A ladder of bounds on the lowest ¹Σ⁺, ³Σ⁺ and ³Π levels of CHeH⁷⁺ (line with spacings R and 2R, R = 0.8 bohr)

Two electrons move in the continuum around fixed nuclei: He, H and C lie on a line in that order, with spacings R and 2R, where R = 0.8. In atomic units Ĥ = h₁ + h₂ + 1/r₁₂, with h = −∇²/2 − 2/r_He − 1/r_H − 6/r_C. Energies omit the nuclear repulsion, 2/0.8 + 6/1.6 + 12/2.4 = 11.25. The point group is C∞v, of whose rotations about the z axis only multiples of 45° are used to sort the states. In each of the sectors ¹Σ⁺ (totally symmetric), ³Σ⁺ and ³Π (transforming like x), the levels are E₀ ≤ E₁ ≤ …, with each multiplet counted once. Enclose E₀.

Bounds are rounded outwards (lower ones and ρ down, upper ones up). Percentage gaps come from the printed numbers.

The simplest bound unites the centres. With the hydrogen-like g_A = −∇²/2 − 9/r_A, h = (2/9)g_He + (1/9)g_H + (2/3)g_C, so dropping the repulsion and filling each g's shells gives at least −81 for singlets (1s²) and −50.625 for triplets (1s 2s). The states of h below −2.6 are counted by the eigenvalues above 1 of its Birman–Schwinger kernel. Expanding that in 1518 Sturmians, with a bound on the rest, shows that eigenvalue number 19 is at most 0.947, so there are only 18: 8×σ + 4×π + δ. Gaussian orbitals |i⟩ approximate those, and 3×π + 7×σ + δ more allow for correlation. Bounds on their residuals prove h ≥ Σ eᵢ|i⟩⟨i| − 2.6(1 − P), where P projects on all 33. These are the main ones used below, with their radius about the centre of charge, their mean inverse distance from each kind of centre (which shows where they sit) and their e:

orbital | √⟨r²⟩ | ⟨1/r_He⟩ | ⟨1/r_H⟩ | ⟨1/r_C⟩ | e
1σ | 0.765 | 0.42 | 0.63 | 6.00 | −19.463
2σ | 0.986 | 0.85 | 1.27 | 1.14 | −6.654
1π | 1.10 | 0.42 | 0.61 | 1.50 | −5.921
3σ | 1.48 | 1.69 | 1.25 | 0.83 | −5.711
4σ | 1.5 | 0.35 | 0.48 | 1.54 | −5.660
2π | 1.6 | 0.67 | 0.83 | 0.67 | −3.811
5σ | 1.6 | 1.17 | 1.18 | 0.77 | −3.749
3π | 2.2 | 0.33 | 0.42 | 0.71 | −3.019
4π | 2.1 | 0.67 | 0.63 | 0.57 | −2.747

¹Σ⁺ has 15·16/2 (σ⊗σ) + 7·8/2 (π⊗π) + 2·3/2 (δ⊗δ) = 151 configurations. ³Σ⁺ has 15·14/2 (σ⊗σ) + 7·6/2 (π⊗π) + 2·1/2 (δ⊗δ) = 127 configurations. ³Π has 15·7 (σ⊗π) + 7·2 (π⊗δ) = 119 configurations. Without repulsion a configuration has its bare energy, the sum of its e. A state with an electron outside P is only known to lie above −19.463 − 2.6 = −22.063, a ceiling on every bound from these orbitals. Bazley's projection restores part of the repulsion: by Cauchy–Schwarz, 1/r₁₂ is at least the operator that is (Q r₁₂ Q)⁻¹ on a set Q of configurations and 0 elsewhere, so that replacement lowers every level.

Alone in Q, a configuration is lifted by 1/⟨r₁₂⟩, which is less than its true ⟨1/r₁₂⟩, while the others stay at their bare energies. The lowest few are:

sector | configuration | bare | ⟨r₁₂⟩ | bare + 1/⟨r₁₂⟩ | ⟨1/r₁₂⟩
¹Σ⁺ | (1σ)² | −19.463 − 19.463 = −38.926 | 0.3646 | −36.18 | 3.75
¹Σ⁺ | 1σ 2σ | −19.463 − 6.654 = −26.117 | 1.258 | −25.32 | 1.13
¹Σ⁺ | 1σ 3σ | −19.463 − 5.711 = −25.174 | 1.856 | −24.64 | 0.833
¹Σ⁺ | 1σ 4σ | −19.463 − 5.660 = −25.123 | 0.9390 | −24.06 | 1.49
³Σ⁺ | 1σ 2σ | −19.463 − 6.654 = −26.117 | 1.278 | −25.33 | 0.997
³Σ⁺ | 1σ 3σ | −19.463 − 5.711 = −25.174 | 1.869 | −24.64 | 0.742
³Σ⁺ | 1σ 4σ | −19.463 − 5.660 = −25.123 | 0.9666 | −24.09 | 1.24
³Σ⁺ | 1σ 5σ | −19.463 − 3.749 = −23.212 | 1.872 | −22.68 | 0.722
³Π | 1σ 1π | −19.463 − 5.921 = −25.384 | 0.8933 | −24.26 | 1.36
³Π | 1σ 2π | −19.463 − 3.811 = −23.274 | 1.845 | −22.73 | 0.655
³Π | 1σ 3π | −19.463 − 3.019 = −22.482 | 1.859 | −21.94 | 0.680
³Π | 1σ 4π | −19.463 − 2.747 = −22.210 | 2.284 | −21.77 | 0.557

With Q made of all configurations of the lowest orbitals (17 s in all), each sector's first two levels are bounded as follows:

orbitals | size of Q in ¹Σ⁺ | E₀ ≥ | E₁ ≥ | size of Q in ³Σ⁺ | E₀ ≥ | E₁ ≥ | size of Q in ³Π | E₀ ≥ | E₁ ≥
1 | 1 | −36.184 | −26.117 | 0 | −26.117 | −25.174 | 0 | −25.384 | −23.274
2 | 3 | −36.166 | −25.315 | 1 | −25.335 | −25.174 | 0 | −25.384 | −23.274
4 | 4 | −36.160 | −25.313 | 1 | −25.335 | −25.174 | 2 | −24.264 | −23.274
5 | 7 | −36.144 | −25.293 | 3 | −25.315 | −25.123 | 3 | −24.263 | −23.274
8 | 13 | −36.096 | −25.292 | 7 | −25.312 | −24.494 | 8 | −24.243 | −22.713
12 | 25 | −36.079 | −25.282 | 16 | −25.303 | −24.442 | 14 | −24.241 | −22.712
18 | 47 | −36.065 | −25.280 | 34 | −25.302 | −24.437 | 36 | −24.210 | −22.695
25 | 84 | −35.981 | −25.267 | 66 | −25.291 | −24.411 | 65 | −24.157 | −22.679
33 | 151 | −35.581 | −25.247 | 127 | −25.280 | −24.380 | 119 | −24.113 | −22.662

For a normalized ψ of K symmetrized correlated Gaussians, λ = ⟨Ĥ⟩ is an upper bound and r = (Ĥ − λ)ψ is the residual. If λ < ρ ≤ E₁, then (Ĥ − E₀)(Ĥ − ρ) ≥ 0, which gives Temple's E₀ ≥ λ − ‖r‖²/(ρ − λ). Even with half its kinetic energy, h is certified to stay above −42. So with T the electrons' kinetic energy and any s > 0, Ĥ + c ≥ (T + s)/2 for c = 84 + s/2. Dividing the product by Ĥ + c discounts the residual's short wavelengths, and gives the weighted bound E₀ ≥ λ − μ(ρ + c)/(ρ − λ) for a certified μ ≥ 2⟨r|(T + s)⁻¹|r⟩. Both norms are rounded up far enough to cover the rounding of λ.

¹Σ⁺ has ρ = −25.247, s = 20 and c = 94:

K | λ | ‖r‖² | μ | Temple's bound | weighted bound | seconds
2 | −34.567 | 632 | 1.63 | −102.4 | −46.592 | 0.1
4 | −35.139 | 434 | 0.431 | −79.1 | −38.135 | 0.2
8 | −35.308 | 147 | 0.0429 | −50.0 | −35.602 | 0.4
16 | −35.3242 | 66.8 | 0.00329 | −41.96 | −35.3467 | 0.9
32 | −35.32539 | 23.0 | 0.000217 | −37.61 | −35.32688 | 1.9
64 | −35.3254696 | 8.96 | 9.36×10⁻⁶ | −36.215 | −35.3255335 | 5.3
128 | −35.3254724 | 5.66 | 1.52×10⁻⁶ | −35.888 | −35.3254828 | 16

In the last row ρ − λ = 10.0784724, so the weighted bound subtracts 1.52×10⁻⁶·68.753/10.0784724 ≤ 0.0000104.

³Σ⁺ has ρ = −24.38, s = 20 and c = 94:

K | λ | ‖r‖² | μ | Temple's bound | weighted bound | seconds
4 | −24.878 | 267 | 0.427 | −561.1 | −84.573 | 0.2
8 | −25.129 | 180 | 0.164 | −265.5 | −40.373 | 0.4
16 | −25.232 | 125 | 0.0714 | −172.0 | −31.067 | 1
32 | −25.267 | 58.6 | 0.0115 | −91.4 | −26.170 | 2.1
64 | −25.2719 | 20.4 | 0.00108 | −48.2 | −25.3563 | 5.4
128 | −25.27239 | 8.85 | 7.51×10⁻⁵ | −35.19 | −25.27825 | 15
256 | −25.27242 | 5.73 | 1.43×10⁻⁵ | −31.70 | −25.27354 | 50

In the last row ρ − λ = 0.89242, so the weighted bound subtracts 1.43×10⁻⁵·69.62/0.89242 ≤ 0.00112.

³Π has ρ = −22.662, s = 20 and c = 94 (its Gaussians also reach ³Φ, which Bazley's bound puts above −22.063):

K | λ | ‖r‖² | μ | Temple's bound | weighted bound | seconds
4 | −23.893 | 265 | 0.354 | −239.2 | −44.408 | 0.3
8 | −24.063 | 149 | 0.0606 | −130.5 | −27.149 | 0.6
16 | −24.092 | 64.8 | 0.00926 | −69.5 | −24.554 | 1.4
32 | −24.0967 | 25.2 | 0.00109 | −41.7 | −24.1509 | 3.4
64 | −24.0972 | 13.1 | 0.000222 | −33.23 | −24.1083 | 8.3
128 | −24.09729 | 9.39 | 4.75×10⁻⁵ | −30.64 | −24.09966 | 24
256 | −24.097309 | 7.01 | 1.55×10⁻⁵ | −28.99 | −24.098080 | 80

In the last row ρ − λ = 1.435309, so the weighted bound subtracts 1.55×10⁻⁵·71.338/1.435309 ≤ 0.000771.

Here are the lower bounds together. In brackets is each one's gap to the best upper bound, relative to the ionization energy (the ion's ground energy, from a separate trial function, less this level's upper bound: −19.459 + 35.325 = 15.866 for ¹Σ⁺, −19.459 + 25.272 = 5.813 for ³Σ⁺, −19.459 + 24.097 = 4.638 for ³Π).

method | ¹Σ⁺ | ³Σ⁺ | ³Π
united centres | −81 (288%) | −50.625 (436%) | −50.625 (572%)
bare | −38.926 (23%) | −26.117 (15%) | −25.384 (28%)
Bazley, one configuration | −36.184 (5.4%) | −25.335 (1.1%) | −24.265 (3.6%)
Bazley, 33 orbitals | −35.581 (1.6%) | −25.280 (0.13%) | −24.113 (0.34%)
Temple | −35.888 (3.5%) | −31.70 (111%) | −28.99 (105%)
weighted | −35.3254828 (0.000066%) | −25.27354 (0.019%) | −24.098080 (0.017%)
E₀ ∈ | [−35.3254828, −35.3254724] | [−25.27354, −25.27242] | [−24.098080, −24.097309]

³Σ⁺ − ¹Σ⁺ is in [10.0519324, 10.0530628], and the first row whose bound on ³Σ⁺ proves that order is "bare". ³Π − ¹Σ⁺ is in [11.2273924, 11.2281738], and the first row whose bound on ³Π proves that order is "bare". Adding 11.25 for the centres puts ¹Σ⁺ above −24.076, at least 8.271 above separated ground-state C⁴⁺ + He²⁺ + H⁺ (at most −(6 − 5/16)² ≤ −32.347, by a screened 1s² trial function). Adding 11.25 for the centres puts ³Σ⁺ above −14.024, at least 5.976 above separated ground-state C⁵⁺ + He⁺ + H⁺ (−18 − 2 = −20). The lowest triplet is ³Σ⁺, as the same methods give ³Π ≥ −24.098080, ³Δ ≥ −22.072 and at least −22.063 in every other sector. The last trial functions have these means, which are not bounds (Σ runs over the electrons, and equivalent centres are averaged):

state | kinetic energy | r₁₂ | 1/r₁₂ | Σ1/r_He | Σ1/r_H | Σ1/r_C
¹Σ⁺ | 32.398 | 0.395 | 3.438 | 0.835 | 1.253 | 11.373
³Σ⁺ | 20.188 | 1.73 | 0.701 | 1.766 | 2.144 | 6.748
³Π | 21.289 | 1.02 | 1.201 | 0.844 | 1.244 | 7.276